Sturm sequences for eleven bosons that pair into molecules

Atoms a and molecules b are bosons with a†a + 2b†b = 11, and H = Ub†²b² + δb†b + g(b†a² + h.c.). Enclose the two lowest levels E₀ and E₁ for
  (a) U = 1, δ = −1, g = 3
  (b) U = 1, δ = −6, g = 1
  (c) U = 3, δ = 8, g = 2
  (d) U = 2, δ = −3, g = 1

Bounds are rounded outwards (lower ones down, upper ones up), and square roots are rounded up. Percentages come from the rounded numbers as printed, and are rounded up.

(a) In the states with k molecules, for k = 0 to 5, H is tridiagonal, and the squared element from k to k + 1 is cₖ = g²(k + 1)(11 − 2k)(10 − 2k). The diagonal is d = (0, −1, 0, 3, 8, 15), and c = (990, 1296, 1134, 720, 270). With √c ≤ (31.5, 36, 33.7, 26.9, 16.5), Gershgorin gives E₀ ≥ −69.7. Gaussian elimination writes H − E as a sum of squares, weighted by the pivots q₀ = d₀ − E and qₖ₊₁ = dₖ₊₁ − E − cₖ/qₖ. By Sylvester's law of inertia, as many are negative as there are levels below E. They are exact fractions, shown rounded:
E | pivots (rounded) | levels below E
−58 | 58.00, 39.93, 25.54, 16.61, 22.64, 61.08 | 0
−57 | 57.00, 38.63, 23.45, 11.65, 3.18, −12.93 | 1
−28 | 28.00, −8.36, 183.08, 24.81, 6.97, 4.29 | 1
−27 | 27.00, −10.67, 148.50, 22.36, 2.80, −54.26 | 2
So −58 < E₀ < −57 and −28 < E₁ < −27. E₁ − E₀ is 30 to within 3.4%.

(b) The diagonal is d = (0, −6, −10, −12, −12, −10), and c = (110, 144, 126, 80, 30). With √c ≤ (10.5, 12, 11.3, 9, 5.5), Gershgorin gives E₀ ≥ −33.3.
E | pivots (rounded) | levels below E
−28.7 | 28.70, 18.87, 11.07, 5.32, 1.65, 0.52 | 0
−28.6 | 28.60, 18.75, 10.92, 5.06, 0.80, −18.91 | 1
−19.3 | 19.30, 7.60, −9.65, 20.36, 3.37, 0.40 | 1
−19.2 | 19.20, 7.47, −10.07, 19.71, 3.14, −0.35 | 2
So −28.7 < E₀ < −28.6 and −19.3 < E₁ < −19.2. E₁ − E₀ is 9.4 to within 1.1%.

(c) The diagonal is d = (0, 8, 22, 42, 68, 100), and c = (440, 576, 504, 320, 120). With √c ≤ (21, 24, 22.5, 17.9, 11), Gershgorin gives E₀ ≥ −37.
E | pivots (rounded) | levels below E
−25 | 25.00, 15.40, 9.60, 14.49, 70.91, 123.31 | 0
−24 | 24.00, 13.67, 3.85, −64.78, 96.94, 122.76 | 1
3 | −3.00, 151.67, 15.20, 5.85, 10.27, 85.32 | 1
4 | −4.00, 114.00, 12.95, −0.93, 409.26, 95.71 | 2
So −25 < E₀ < −24 and 3 < E₁ < 4. E₁ − E₀ is 28 to within 3.6%.

(d) The diagonal is d = (0, −3, −2, 3, 12, 25), and c = (110, 144, 126, 80, 30). With √c ≤ (10.5, 12, 11.3, 9, 5.5), Gershgorin gives E₀ ≥ −25.5.
E | pivots (rounded) | levels below E
−20.3 | 20.30, 11.88, 6.18, 2.91, 4.83, 39.09 | 0
−20.2 | 20.20, 11.75, 5.95, 2.02, −7.38, 49.26 | 1
−7.6 | 7.60, −9.87, 20.18, 4.36, 1.24, 8.42 | 1
−7.5 | 7.50, −10.17, 19.66, 4.09, −0.05, 647.70 | 2
So −20.3 < E₀ < −20.2 and −7.6 < E₁ < −7.5. E₁ − E₀ is 12.7 to within 0.8%.